Where the heavier nuclei go in He₂H₂⁵⁺ as an uneven chain

Sites 1–4 are fixed on the z axis at 0, 0.7, 2.1 and 3.5. Arrangement I has He on 1 and 2; II has He on 1 and 3; III has He on 1 and 4; IV has He on 2 and 3; V has He on 2 and 4; VI has He on 3 and 4. The other sites hold protons. An electron in ℝ³ has H = −½Δ − Σ Zᵢ/rᵢ in atomic units, Zᵢ being the 4 charges and rᵢ its distances to them. How do I, II, III, IV, V and VI rank by the ground energy E, and by E + U with the nuclear repulsion U?

Bounds are rounded outwards (lower ones down, upper ones up). Differences and the percentage come from the printed bounds.

First, each one's point group, its repulsion, and the upper bound from an atomic orbital exp(−Zᵢrᵢ) on the best site:
I (C∞v): U = 4/0.7 + 3/1.4 + 2/2.1 + 2/2.8 + 2/3.5 is in [10.09523, 10.09524]. Site 2 feels the potential 2/0.7 + 1/1.4 + 1/2.8 ≈ 3.93, and gives E ≤ −5.50.
II (C∞v): U = 2/0.7 + 4/1.4 + 4/2.1 + 1/2.8 + 2/3.5 is in [8.54761, 8.54762]. Site 1 feels the potential 1/0.7 + 2/2.1 + 1/3.5 ≈ 2.67, and gives E ≤ −4.45.
III (C∞v): U = 2/0.7 + 3/1.4 + 2/2.1 + 2/2.8 + 4/3.5 is in [7.80952, 7.80953]. Site 1 feels the potential 1/0.7 + 1/2.1 + 2/3.5 ≈ 2.48, and gives E ≤ −4.26.
IV (C∞v): U = 2/0.7 + 6/1.4 + 2/2.1 + 2/2.8 + 1/3.5 is in [9.09523, 9.09524]. Site 2 feels the potential 1/0.7 + 2/1.4 + 1/2.8 ≈ 3.21, and gives E ≤ −4.98.
V (C∞v): U = 2/0.7 + 4/1.4 + 1/2.1 + 4/2.8 + 2/3.5 is in [8.19047, 8.19048]. Site 2 feels the potential 1/0.7 + 1/1.4 + 2/2.8 ≈ 2.86, and gives E ≤ −4.63.
VI (C∞v): U = 1/0.7 + 6/1.4 + 2/2.1 + 2/2.8 + 2/3.5 is in [7.95238, 7.95239]. Site 3 feels the potential 3/1.4 + 1/2.1 ≈ 2.62, and gives E ≤ −4.58.

By Lieb's monotonicity theorem, E can't fall if none of the 6 distances shrinks. No matching of equal nuclei does that for any two of I, II, III, IV, V and VI.

Write E = −k²/2. Relative to −½Δ + k²/2, each k/rᵢ has the eigenvalue 1/n on the nth shell of Sturmians (hydrogen orbitals with exponent k) about its site. Raising these to 1/(N+1) past shell N can only strengthen the attraction, and dropping them only weaken it, so finite matrices enclose E (Birman–Schwinger). The table has these enclosures, and how many of the 15 pairs they order.
N | I | II | III | IV | V | VI | by E | by E+U | time
2 | [−7.18, −4.99] | [−6.14, −3.56] | [−6.13, −3.37] | [−6.23, −3.87] | [−6.15, −3.50] | [−5.86, −3.39] | 0 | 0 | 50 ms
4 | [−6.36, −5.52] | [−5.11, −4.39] | [−4.97, −3.88] | [−5.39, −4.80] | [−5.10, −4.15] | [−4.93, −4.37] | 5 | 2 | 50 ms
6 | [−6.16, −5.78] | [−4.92, −4.66] | [−4.67, −4.23] | [−5.26, −5.05] | [−4.86, −4.51] | [−4.80, −4.63] | 9 | 10 | 70 ms
8 | [−6.10, −5.94] | [−4.87, −4.75] | [−4.59, −4.39] | [−5.218, −5.132] | [−4.79, −4.64] | [−4.766, −4.693] | 12 | 13 | 0.1 s
12 | [−6.067, −6.023] | [−4.842, −4.807] | [−4.542, −4.483] | [−5.199, −5.172] | [−4.756, −4.711] | [−4.748, −4.722] | 14 | 15 | 0.2 s

N = 12 leaves open V/VI in E. The ground state is invariant under its point group, and the same shells give a floor ρ under the second invariant level. So an invariant Gaussian trial function with variance σ² has Temple's E ≥ ⟨H⟩ − σ²/(ρ − ⟨H⟩).
V: 204 functions (3.9 s) give E ≤ ⟨H⟩ ≤ −4.740286 and σ² ≤ 0.000192; with ρ = −3.87, E(V) ≥ −4.740286 − 0.000192/0.870286 ≥ −4.74051.
VI: 204 functions (3.8 s) give E ≤ ⟨H⟩ ≤ −4.738010 and σ² ≤ 0.000270; with ρ = −3.82, E(VI) ≥ −4.738010 − 0.000270/0.91801 ≥ −4.73831.

With the best bounds above, the differences in E are IV − I in [0.824, 0.895], II − IV in [0.330, 0.392], V − II in [0.066, 0.102], VI − V in [0.00197, 0.00250] and III − VI in [0.196, 0.256]. So I < IV < II < V < VI < III. The widest enclosure is 4.0% of the least difference between I and III, 1.481. The single orbitals wrongly put V below II and VI below II. The differences in E + U are III − VI in [0.053, 0.113], V − III in [0.123, 0.183], II − V in [0.255, 0.291], IV − II in [0.155, 0.218] and I − IV in [0.104, 0.177]. So VI < III < V < II < IV < I. VI beats III although its nuclei repel more.